Lehmann's bounds on two ¹A′ levels of Li₂H⁵⁺ (isosceles triangle with apex angle 120°, R = 1 bohr)

Two electrons move in the continuum around fixed nuclei: Li(1) and H are each a distance R from Li(2), at an angle of 120°, where R = 1. In atomic units Ĥ = h₁ + h₂ + 1/r₁₂, with h = −∇²/2 − 3/r_Li(1) − 3/r_Li(2) − 1/r_H. Energies omit the nuclear repulsion, 3/1 + 9/1 + 3/1.732 ≈ 13.732. The point group is Cs, with Li(1) at (0.65, 0, 0), Li(2) at (−0.33, −0.19, 0) and H at (−0.98, 0.57, 0). In the sector ¹A′ (totally symmetric), the levels are E₀ ≤ E₁ ≤ …, with each multiplet counted once. Enclose the lowest few together.

Energy bounds are rounded outwards (lower ones and ρ down, upper ones up), and certified gaps are rounded up. The height above E₀ and its percentage come from the printed bounds.

The states of h below −2.03 are counted by the eigenvalues above 1 of its Birman–Schwinger kernel. Expanding that in 1518 Sturmians, with a bound on the rest, shows that eigenvalue number 14 is at most 0.96, so there are only 13: 9×a′ + 4×a″. Gaussian orbitals |i⟩ approximate those, and 5×a′ + 2×a″ more allow for correlation. Bounds on their residuals prove h ≥ Σ eᵢ|i⟩⟨i| − 2.03(1 − P), where P projects on all 20. These are the main ones used below, with their radius about the centre of charge, their mean inverse distance from each kind of centre (which shows where they sit) and their e:

orbital | √⟨r²⟩ | ⟨1/r_Li(1)⟩ | ⟨1/r_Li(2)⟩ | ⟨1/r_H⟩ | e
1a′ | 0.653 | 1.84 | 2.31 | 0.84 | −9.005
2a′ | 0.816 | 2.35 | 1.90 | 0.80 | −7.112
3a′ | 1.16 | 0.86 | 1.11 | 1.20 | −4.411
4a′ | 1.5 | 0.77 | 1.01 | 0.89 | −3.626
5a′ | 1.6 | 0.96 | 0.78 | 0.77 | −3.098
6a′ | 1.6 | 0.89 | 0.83 | 0.69 | −2.887

Without repulsion a configuration has its bare energy, the sum of its e. A state with an electron outside P is only known to lie above −9.005 − 2.03 = −11.035, a ceiling on every bound from these orbitals. Bazley's projection restores part of the repulsion: by Cauchy–Schwarz, 1/r₁₂ is at least the operator that is (Q r₁₂ Q)⁻¹ on a set Q of configurations and 0 elsewhere, so that replacement lowers every level.

Alone in Q, a configuration is lifted by 1/⟨r₁₂⟩, which is less than its true ⟨1/r₁₂⟩, while the others stay at their bare energies. The lowest few are:

sector | configuration | bare | ⟨r₁₂⟩ | bare + 1/⟨r₁₂⟩ | ⟨1/r₁₂⟩
¹A′ | (1a′)² | −9.005 − 9.005 = −18.010 | 0.8260 | −16.80 | 1.62
¹A′ | 1a′ 2a′ | −9.005 − 7.112 = −16.117 | 0.6972 | −14.68 | 1.96
¹A′ | (2a′)² | −7.112 − 7.112 = −14.224 | 0.9846 | −13.21 | 1.50
¹A′ | 1a′ 3a′ | −9.005 − 4.411 = −13.416 | 1.197 | −12.58 | 1.09
¹A′ | 1a′ 4a′ | −9.005 − 3.626 = −12.631 | 1.485 | −11.96 | 0.937
¹A′ | 1a′ 5a′ | −9.005 − 3.098 = −12.103 | 1.567 | −11.46 | 0.828
¹A′ | 1a′ 6a′ | −9.005 − 2.887 = −11.892 | 1.585 | −11.26 | 0.854

That projection supplies a ρ ≤ Eₙ. Take the lowest n Ritz functions ψ of K correlated Gaussians, with upper bounds λ and residuals r = (Ĥ − λ)ψ. If their matrix of (Ĥ − x)(Ĥ − ρ) has k negative eigenvalues, then at least k levels lie between x and ρ, so Eₙ₋ₖ > x. That is Lehmann's bound. Even with half its kinetic energy, h is certified to stay above −13.8. So with T the electrons' kinetic energy and any s > 0, Ĥ + c ≥ (T + s)/2 for c = 27.6 + s/2. Dividing the product by Ĥ + c gives a weighted bound, in which (ρ + c)μ takes the place of ‖r‖² when x is near λ, for a certified μ ≥ 2⟨r|(T + s)⁻¹|r⟩. For comparison, "one by one" estimates the gap from applying that to single functions from the top down, each taking as its ρ the better of the result for the level above and Bazley's bound on it.

¹A′ has 14·15/2 (a′⊗a′) + 6·7/2 (a″⊗a″) = 126 configurations. With Q made from the lowest orbitals:

orbitals | size of Q | E₀ ≥ | E₁ ≥ | E₂ ≥
1 | 1 | −16.800 | −16.117 | −14.224
2 | 3 | −16.738 | −14.671 | −13.416
3 | 6 | −16.728 | −14.668 | −13.096
4 | 7 | −16.723 | −14.668 | −13.095
6 | 16 | −16.694 | −14.642 | −13.064
9 | 31 | −16.688 | −14.605 | −13.040
13 | 55 | −16.683 | −14.603 | −13.040
16 | 88 | −16.638 | −14.546 | −12.969
20 | 126 | −16.604 | −14.460 | −12.919

Take n = 2, ρ = −12.919, s = 5 and c = 30.1. In brackets is each Ritz value's gap to its weighted lower bound, with both rounded outwards:

K | λ₀ | λ₁ | seconds
8 | −16.362 (1.533) | −14.134 (3.051) | 0.5
16 | −16.482 (0.384) | −14.237 (1.235) | 0.9
32 | −16.510 (0.090) | −14.280 (0.304) | 1.8
64 | −16.517 (0.015) | −14.289 (0.055) | 4.6
128 | −16.5181 (0.0019) | −14.2914 (0.0065) | 13
256 | −16.51830 (0.00023) | −14.29166 (0.00085) | 48

At K = 256, the certified gaps compare with the estimates from the matrix's diagonal alone:

level | ‖r‖²/(ρ − λ) | unweighted gap | μ(ρ + c)/(ρ − λ) | weighted gap | one by one
E₀ | 0.861/3.59930 ≈ 0.24 | 0.24 | 4.64×10⁻⁵·17.181/3.59930 ≈ 0.00022 | 0.00023 | 0.00033
E₁ | 0.989/1.37266 ≈ 0.72 | 0.73 | 6.71×10⁻⁵·17.181/1.37266 ≈ 0.00084 | 0.00085 | 0.00084

level | leading configurations (uncertified) | best enclosure | height above E₀
E₀ | (1a′)² 97% | [−16.51853, −16.51830] | —
E₁ | 1a′ 2a′ 96% | [−14.29251, −14.29166] | [2.22579, 2.22687] (±0.024%)